Barta bounds for the 4fφ level of AlH¹³⁺ at R = 1.5

An electron in ℝ³ has H = −½Δ − 13/r_A − 1/r_B in atomic units, with A and B fixed 1.5 apart. With ξ = (r_A+r_B)/1.5 and η = (r_B−r_A)/1.5, 4fφ is ρ³e^(3iφ)f(ξ)g(η), in cylindrical ρ and φ, where f has no node and g has no node. We enclose its energy E without any integral.

Bounds are rounded outwards (lower ones down, upper ones up). Gaps come from the printed bounds.

The atomic ψ = ρ³e^(3iφ)exp(−(13/4)r_A) has Hψ/ψ = −169/32 − 1/r_B, which has no floor. With both cusps, ρ³e^(3iφ)exp(−(13/4)r_A − (1/4)r_B) has Hψ/ψ = −85/16 − (13/16)cos θ, where AB subtends θ at the electron, so −49/8 ≤ E ≤ −9/2.

For E = −(8/9)p², 2r_Ar_B(H−E) acts on fg as the sum of
X = −(ξ²−1)∂² − 8ξ∂ + p²(ξ²−1) − 21ξ and Y = −(1−η²)∂² + 8η∂ + p²(1−η²) − 18η.
X's lowest eigenvalue α and Y's lowest β grow with p and cancel at 4fφ, so α + β ≥ 0 at some p proves E ≥ −(8/9)p². By Barta's inequality they lie within the ranges of Xf/f and Yg/g for positive trial functions.

From below, take p = 2.57, t = (ξ−1)/(ξ+1) in [0,1), and f = (ξ+1)^(0.09) e^(−2.57ξ)h(t). Then Xf/f has the term (5.14×4.09 − 21)ξ ≥ 0.0226, and the rest is −0.8226 − 0.2781t − [t(1−t)²h″ + (4 − 12.1t − 2.18t²)h′]/h. Put h = exp(∫v dt) with v = 0.02. That makes the rest
−0.9026 − 0.0365t + 0.0444t² − 0.0004t³,
whose turning and end values are −0.9026 at t = 0, −0.9101 at 0.41 and −0.8951 at 1. Adding the ξ term's 0.0226, α ≥ −0.888.
Put g = exp(∫v dη) with v = 2.27 + 0.16η. Then Yg/g = 6.6049 − 18η − 6.6049η² − (1−η²)(5.3129 + 0.7264η + 0.0256η²) + 8η(2.27 + 0.16η)
= 1.292 − 0.5664η − 0.0376η² + 0.7264η³ + 0.0256η⁴,
whose turning and end values are 1.1200 at η = −1, 1.4766 at −0.50, 1.0913 at 0.52 and 1.4400 at 1. So β ≥ 1.091, α + β ≥ 0.203, and E ≥ −(8/9)(2.57)² ≥ −5.872. Here and below, coefficients are shown rounded, but each step and value uses the exact ones.

From above, take p = 2.552, and f = (ξ+1)^(0.114) e^(−2.552ξ)h(t). Then Xf/f has the term (5.104×4.114 − 21)ξ ≤ −0.002144, and the rest is −1.0379 − 0.3550t − [t(1−t)²h″ + (4 − 11.98t − 2.228t²)h′]/h. Put h = exp(∫v dt) with v = 0.025. That makes the rest
−1.1379 − 0.0561t + 0.0570t² − 0.0006t³,
whose turning and end values are −1.1379 at t = 0, −1.1518 at 0.50 and −1.1377 at 1. Adding the ξ term's −0.002144, α ≤ −1.139.
Put g = exp(∫v dη) with v = 2.321 + 0.066η. Then Yg/g = 6.5127 − 18η − 6.5127η² − (1−η²)(5.4530 + 0.3064η + 0.0044η²) + 8η(2.321 + 0.066η)
= 1.0597 + 0.2616η − 0.5360η² + 0.3064η³ + 0.0044η⁴,
whose turning and end values are −0.0400 at η = −1, 1.0988 at 0.35, 1.0846 at 0.80 and 1.0960 at 1. So β ≤ 1.099, α + β ≤ −0.04, and E ≤ −(8/9)(2.552)² ≤ −5.789.

At p = 2.57, α's floor −0.888 becomes −1.08 without the coefficient 0.02. At p = 2.57, β's floor 1.091 becomes −16.72 without the coefficient 2.27 and −0.16 without the coefficient 0.16. Without (ξ+1)^(0.09), Xf/f would fall like −0.44ξ and give no bound.

Tuning p and the polynomials in the two exponents, of the listed degrees in t and η, gives these bounds on E. It starts from a fit to the finite-difference results below. The slack is how far the floors lie under α and β at the true p.
degrees | lower | upper | gap/(−E) | slack under α, β | time
0, 0 | −15.3 | −2.3 | 224% | 0.2, 19 | 2 ms
0, 1 | −6.13 | −5.76 | 6.4% | 0.2, 1 | 20 ms
1, 2 | −5.819 | −5.799 | 0.34% | 0.0006, 0.06 | 50 ms
1, 3 | −5.8071 | −5.8019 | 0.090% | 0.0006, 0.01 | 50 ms
2, 4 | −5.80486 | −5.80464 | 0.0038% | 4×10⁻⁵, 0.0006 | 50 ms
3, 6 | −5.8047024 | −5.8047001 | 4.0×10⁻⁵% | <10⁻⁶, 5×10⁻⁶ | 90 ms

Finite differences, uncertified, give E ≈ −5.80470 and α = −β ≈ −1.098. At degree 2, the best Yg/g touches its floor at −1.00 (weight 0.06) and 0.50 (weight 0.94), the weights being the Lagrange multipliers of the search for the highest floor. As a distribution these have ⟨η⟩ = 0.41 and ⟨η²⟩ = 0.30, against the true 0.44 and 0.26.